Self-gravitating matter in 3D: 16 fermions (13 up, 3 down)

In the 3D continuum, with ħ = G = m = 1, 16 fermions (13 up, 3 down) have H = Σ pᵢ²/2 − Σ 1/rᵢⱼ, with 120 pairs. Bound the lowest energy E at zero total momentum.

Final and intermediate bounds are rounded outwards (lower ones down, upper ones up). Gaps come from the printed bounds.

1. Pairs. Since Σ pᵢ² = Σ (pᵢ − pⱼ)²/16, H is 1/8 of a sum over pairs of −∇² − 8/r, whose lowest even and odd levels are −16 and −4. Ignoring the Pauli principle, E ≥ −15·16 = −240.
The swaps of internal states sum to at least the total content (column − row) of the Young diagram with rows 13, 3, which is 78 + 0 = 78. So on average at least 99 pairs are odd in space, and E ≥ −(1/8)(21·16 + 99·4) = −91.5.

2. Each particle as a nucleus. Following Lévy-Leblond, H = Σᵢ Σⱼ (pⱼ²/30 − 1/(2rᵢⱼ)) over j ≠ i. For each i the other 15 are independent fermions with levels −15/(8n²), where n = 1, 2, 3, … has 1, 4, 9, … orbitals.
For 13 choices of i they fill the shells as 2, 6, 7, and Σ 1/n² = 2 + 6/4 + 7/9 = 77/18.
For three choices of i they fill the shells as 2, 5, 8, and Σ 1/n² = 2 + 5/4 + 8/9 = 149/36.
So E ≥ −(15/8)·(13·(77/18) + 3·(149/36)) = −12245/96 ≥ −127.56.

3. A determinant. Fill the unit oscillator's orbitals, labelled by Cartesian quanta: (0,0,0) (1,0,0) (0,1,0) (0,0,1) (2,0,0) (1,1,0) (1,0,1) (0,2,0) (0,1,1) (0,0,2) (3,0,0) (2,1,0) (0,3,0) for spin up; (0,0,0) (1,0,0) (0,1,0) for spin down. The pair distribution follows from the form factors ⟨a|e^(ik·r)|b⟩, quoted without e^(−x/2), where x = k²/2. Each mode contributes the Laguerre polynomial Lₙ(y) on the diagonal, and the squared modulus (m!/n!)y^(n−m)[Lₘ^(n−m)(y)]² between m < n quanta, with y half the square of that component of k.
Averaged over directions, the square of the diagonal form factors' sum is 256 − 832x/3 + 1808x²/15 − 2824x³/105 + 628x⁴/189 − 2306x⁵/10395 + 703x⁶/108108.
Exchange removes the sum of all squared moduli, 13 + 104x²/15 − 188x³/105 + 19x⁴/30 − 233x⁵/3465 + 703x⁶/108108 (spin up) and 3 + 8x²/15 (spin down).
Halving the rest, Σ⟨e^(ik·rᵢⱼ)⟩ = (120 − 416x/3 + 848x²/15 − 1318x³/105 + 5083x⁴/3780 − 1607x⁵/20790)e^(−x). By Fourier transformation, xʲe^(−x) adds to ⟨rˢ⟩ the Gaussian's value times (−s/2)(1 − s/2)…(j − 1 − s/2).
In Σ⟨1/rᵢⱼ⟩ the powers of x count as 1, 1/2, 3/4, 15/8, … times √(2/π), which gives (120 − 208/3 + 42.4 − 659/28 + 5083/576 − 1607/704)·√(2/π) ≥ 60.697.
No particle can lose a quantum, so the centre of mass is in its ground state, and the relative motion has the oscillator energy 26 + 45/2 = 97/2, half of it kinetic.
The best dilation gives E ≤ −60.697²/97 ≤ −37.98. Jensen's inequality with Σ⟨rᵢⱼ²⟩ = 776 would have given only −120³/(776·97) ≤ −22.95.

Result: −91.5 ≤ E ≤ −37.98. Relative to the trial state's total binding, 37.98, the gaps are 532% (pairs), 141% (even and odd pairs) and 236% (Lévy-Leblond). As bosons in one Gaussian, the 16 would reach −(120·√(2/π))²/45 ≤ −203.71, so the Pauli principle costs at least 112.21.

Second case. With ħ = G = m = 1, 16 fermions (12 up, 4 down) have H = Σ pᵢ²/2 − Σ 1/rᵢⱼ, with 120 pairs.

1. Pairs. Since Σ pᵢ² = Σ (pᵢ − pⱼ)²/16, H is 1/8 of a sum over pairs of −∇² − 8/r, whose lowest even and odd levels are −16 and −4. Ignoring the Pauli principle, E ≥ −15·16 = −240.
The swaps of internal states sum to at least the total content (column − row) of the Young diagram with rows 12, 4, which is 66 + 2 = 68. So on average at least 94 pairs are odd in space, and E ≥ −(1/8)(26·16 + 94·4) = −99.

2. Each particle as a nucleus. Following Lévy-Leblond, H = Σᵢ Σⱼ (pⱼ²/30 − 1/(2rᵢⱼ)) over j ≠ i. For each i the other 15 are independent fermions with levels −15/(8n²), where n = 1, 2, 3, … has 1, 4, 9, … orbitals.
For twelve choices of i they fill the shells as 2, 7, 6, and Σ 1/n² = 2 + 7/4 + 6/9 = 53/12.
For four choices of i they fill the shells as 2, 6, 7, and Σ 1/n² = 2 + 6/4 + 7/9 = 77/18.
So E ≥ −(15/8)·(12·(53/12) + 4·(77/18)) = −3155/24 ≥ −131.5.

3. A determinant. Fill the unit oscillator's orbitals, labelled by Cartesian quanta: (0,0,0) (1,0,0) (0,1,0) (0,0,1) (2,0,0) (1,1,0) (1,0,1) (0,2,0) (0,1,1) (0,0,2) (3,0,0) (0,3,0) for spin up; (0,0,0) (1,0,0) (0,1,0) (0,0,1) for spin down.
Averaged over directions, the square of the diagonal form factors' sum is 256 − 256x + 100x² − 416x³/21 + 559x⁴/252 − x⁵/7 + 118x⁶/27027.
Exchange removes the sum of all squared moduli, 12 + 6.2x² − 53x³/35 + 125x⁴/252 − 10x⁵/231 + 118x⁶/27027 (spin up) and 4 + x² (spin down).
Halving the rest, Σ⟨e^(ik·rᵢⱼ)⟩ = (120 − 128x + 46.4x² − 1921x³/210 + 31x⁴/36 − 23x⁵/462)e^(−x).
In Σ⟨1/rᵢⱼ⟩ the powers of x count as 1, 1/2, 3/4, 15/8, … times √(2/π), which gives (120 − 64 + 34.8 − 1921/112 + 1085/192 − 1035/704)·√(2/π) ≥ 62.098.
No particle can lose a quantum, so the centre of mass is in its ground state, and the relative motion has the oscillator energy 24 + 45/2 = 93/2, half of it kinetic.
The best dilation gives E ≤ −62.098²/93 ≤ −41.4. Jensen's inequality with Σ⟨rᵢⱼ²⟩ = 744 would have given only −120³/(744·93) ≤ −24.9.

Result: −99 ≤ E ≤ −41.4. Relative to the trial state's total binding, 41.4, the gaps are 480% (pairs), 139% (even and odd pairs) and 218% (Lévy-Leblond). As bosons in one Gaussian, the 16 would reach −(120·√(2/π))²/45 ≤ −203.7, so the Pauli principle costs at least 104.7.